Barta and Temple with polynomials for a quadratic-plus-quartic potential in a disc

(a) A particle in the unit disc, with ψ = 0 on the boundary, has H = −∇² + V with V = 12r² + 20r⁴ (ħ²/2m = 1). E₀ is its lowest energy. Enclose E₀.
(b) As in (a), with V = 20r² + 20r⁴.
(c) As in (a), with V = 30r² + 20r⁴.

Bounds are rounded outwards (lower ones down, upper ones up), the second level without V is rounded down, and energy variances are rounded up. Gaps and percentages come from the rounded numbers as printed.

(a) The ground state has no node, so work among radial states. Here ∇²ψ = ψ″ + ψ′/r, with weight r.

If ψ > 0 inside, Barta's inequality gives E₀ ≥ inf U, where U = Hψ/ψ.

For ψ = (1 − r²)(1 − r²/3) = 1 − 4r²/3 + r⁴/3, Hψ = 16/3 + 20r²/3 + 4r⁴ − 68r⁶/3 + 20r⁸/3, and
  (3 − r²)(U − 16/3) = 124r²/3 + 48r⁴ − 20r⁶ = r⁴(48 − 20r²) + 124r²/3 ≥ 0
so E₀ ≥ 16/3 > 5.3333.

For ψ = (1 − r²)(1 − 13r²/10 + 11r⁴/15) = 1 − 23r²/10 + 61r⁴/30 − 11r⁶/15, Hψ = 46/5 − 308r²/15 + 94r⁴/5 − 108r⁶/5 + 478r⁸/15 − 44r¹⁰/3, and
  (1 − r)(1 + r)(30 − 39r² + 22r⁴)(U − 91/10) = 3 + 119r²/10 + 89r⁴/10 − 2239r⁶/5 + 956r⁸ − 440r¹⁰ = r²(r² − 9/20)²[r²(560 − 440r²) + 1453/10] + (2627/100)(r² − 1/3)² + (73/900 − 119r²/12000) ≥ 0
so E₀ ≥ 91/10 = 9.1.

Without V the second level of this sector is j² > 30, with j the second zero of the Bessel function of order 0. As
  V = 12r² + 20r⁴ ≥ 0
H's second level is E₁ ≥ 30 = ρ. If E₁ ≥ ρ, then (H − E₀)(H − ρ) ≥ 0, so a state of mean energy η < ρ and variance σ² gives Temple's bounds η − σ²/(ρ − η) ≤ E₀ ≤ η.

For ψ = 1 − 23r²/10 + 19r⁴/10 − 3r⁶/5, (H − 9)ψ = 1/5 + 23r²/10 − 31r⁴/10 − 89r⁶/5 + 154r⁸/5 − 12r¹⁰. Averaging over the normalized measure, ⟨rⁿ⟩ = 2/(n + 2). Then
  ‖ψ‖² = ⟨1 − 23r²/5 + 909r⁴/100 − 497r⁶/50 + 637r⁸/100 − 57r¹⁰/25 + 9r¹²/25⟩ = 1 − 23/10 + 303/100 − 497/200 + 637/500 − 19/50 + 9/175 = 1333/7000
  (ψ, (H − 9)ψ) = ⟨1/5 + 46r²/25 − 801r⁴/100 − 321r⁶/50 + 6447r⁸/100 − 574r¹⁰/5 + 484r¹²/5 − 1032r¹⁴/25 + 36r¹⁶/5⟩ = 1/5 + 23/25 − 267/100 − 321/200 + 6447/500 − 287/15 + 484/35 − 129/25 + 4/5 = 1559/21000
  ‖(H − 9)ψ‖² = ⟨1/25 + 23r²/25 + 81r⁴/20 − 1069r⁶/50 − 1199r⁸/20 + 6181r¹⁰/25 + 1767r¹²/25 − 25552r¹⁴/25 + 34396r¹⁶/25 − 3696r¹⁸/5 + 144r²⁰⟩ = 1/25 + 23/50 + 27/20 − 1069/200 − 1199/100 + 6181/150 + 1767/175 − 3194/25 + 34396/225 − 1848/25 + 144/11 = 559/5544
so η = 9 + (1559/21000)/(1333/7000) = 37550/3999 and σ² = (559/5544)/(1333/7000) − (1559/3999)² < 0.378. Thus E₀ ≥ 37550/3999 − 0.378/(30 − 37550/3999) > 9.3715.

So 9.3715 ≤ E₀ ≤ 9.3899, a gap of 0.29% of the kinetic energy (6.29). Numerically (uncertified) E₀ ≈ 9.38486. On the same scale the lower bounds 5.3333, 9.1000 and 9.3715 miss it by 64%, 4.5% and 0.21%, and the upper by 0.080%.

(b) For ψ = (1 − r²)(1 − 38r²/25 + 24r⁴/25) = 1 − 63r²/25 + 62r⁴/25 − 24r⁶/25, Hψ = 252/25 − 492r²/25 + 104r⁴/25 − 4r⁶/5 + 152r⁸/5 − 96r¹⁰/5, and
  (1 − r)(1 + r)(25 − 38r² + 24r⁴)(U − 161/16) = 7/16 + 2271r²/16 − 4159r⁴/8 + 443r⁶/2 + 760r⁸ − 480r¹⁰ = r²(r² − 1/2)²[(1 − r²)(200 + 480r²) + 587/2] + 128r²(r² − 3/8)² + r²(9/16 − 3r²/8) + 7/16 ≥ 0
so E₀ ≥ 161/16 > 10.062.

As
  V = 20r² + 20r⁴ ≥ 0
H's second level is E₁ ≥ 30 = ρ.

For ψ = 1 − 5r²/2 + 9r⁴/4 − 3r⁶/4, (H − 11)ψ = −1 + 23r²/2 − 111r⁴/4 + 13r⁶/4 + 30r⁸ − 15r¹⁰. Averaging over the normalized measure, ⟨rⁿ⟩ = 2/(n + 2). Then
  ‖ψ‖² = ⟨1 − 5r² + 43r⁴/4 − 51r⁶/4 + 141r⁸/16 − 27r¹⁰/8 + 9r¹²/16⟩ = 1 − 5/2 + 43/12 − 51/16 + 141/80 − 9/16 + 9/112 = 37/210
  (ψ, (H − 11)ψ) = ⟨−1 + 14r² − 235r⁴/4 + 397r⁶/4 − 787r⁸/16 − 495r¹⁰/8 + 1641r¹²/16 − 225r¹⁴/4 + 45r¹⁶/4⟩ = −1 + 7 − 235/12 + 397/16 − 787/80 − 165/16 + 1641/112 − 225/32 + 5/4 = −169/3360
  ‖(H − 11)ψ‖² = ⟨1 − 23r² + 751r⁴/4 − 2579r⁶/4 + 12557r⁸/16 + 4317r¹⁰/8 − 31991r¹²/16 + 2055r¹⁴/2 + 1605r¹⁶/2 − 900r¹⁸ + 225r²⁰⟩ = 1 − 23/2 + 751/12 − 2579/16 + 12557/80 + 1439/16 − 31991/112 + 2055/16 + 535/6 − 90 + 225/11 = 1359/6160
so η = 11 + (−169/3360)/(37/210) = 6343/592 and σ² = (1359/6160)/(37/210) − (169/592)² < 1.18. Thus E₀ ≥ 6343/592 − 1.18/(30 − 6343/592) > 10.653.

So 10.653 ≤ E₀ ≤ 10.715, a gap of 0.94% of the kinetic energy (6.60). Numerically (uncertified) E₀ ≈ 10.7030. On the same scale the lower bounds 10.062 and 10.653 miss it by 9.7% and 0.76%, and the upper by 0.18%.

(c) For ψ = (1 − r²)(1 − 7r²/4 + 5r⁴/4) = 1 − 11r²/4 + 3r⁴ − 5r⁶/4, Hψ = 11 − 18r² − 35r⁴/2 + 35r⁶ + 45r⁸/2 − 25r¹⁰, and
  (1 − r)(1 + r)(4 − 7r² + 5r⁴)(U − 11) = 49r² − 202r⁴ + 195r⁶ + 90r⁸ − 100r¹⁰ = r²(r² − 1/2)²[(1 − r²)(110 + 100r²) + 337/4] + (63/4)r²(r² − 1/6)² ≥ 0
so E₀ ≥ 11.

As
  V = 30r² + 20r⁴ ≥ 0
H's second level is E₁ ≥ 30 = ρ.

For ψ = 1 − 5r²/2 + 9r⁴/4 − 3r⁶/4, (H − 12)ψ = −2 + 24r² − 55r⁴ + 53r⁶/2 + 45r⁸/2 − 15r¹⁰. Averaging over the normalized measure, ⟨rⁿ⟩ = 2/(n + 2). Then
  ‖ψ‖² = ⟨1 − 5r² + 43r⁴/4 − 51r⁶/4 + 141r⁸/16 − 27r¹⁰/8 + 9r¹²/16⟩ = 1 − 5/2 + 43/12 − 51/16 + 141/80 − 9/16 + 9/112 = 37/210
  (ψ, (H − 12)ψ) = ⟨−2 + 29r² − 239r⁴/2 + 439r⁶/2 − 371r⁸/2 + 237r¹⁰/8 + 273r¹²/4 − 405r¹⁴/8 + 45r¹⁶/4⟩ = −2 + 29/2 − 239/6 + 439/8 − 371/10 + 79/16 + 39/4 − 405/64 + 5/4 = 49/960
  ‖(H − 12)ψ‖² = ⟨4 − 96r² + 796r⁴ − 2746r⁶ + 4207r⁸ − 1775r¹⁰ − 9971r¹²/4 + 5685r¹⁴/2 − 1155r¹⁶/4 − 675r¹⁸ + 225r²⁰⟩ = 4 − 48 + 796/3 − 1373/2 + 4207/5 − 1775/6 − 9971/28 + 5685/16 − 385/12 − 135/2 + 225/11 = 8807/18480
so η = 12 + (49/960)/(37/210) = 14551/1184 and σ² = (8807/18480)/(37/210) − (343/1184)² < 2.63. Thus E₀ ≥ 14551/1184 − 2.63/(30 − 14551/1184) > 12.141.

So 12.141 ≤ E₀ ≤ 12.290, a gap of 2.1% of the kinetic energy (7.05). Numerically (uncertified) E₀ ≈ 12.2252. On the same scale the lower bounds 11.000 and 12.141 miss it by 17% and 1.2%, and the upper by 0.92%.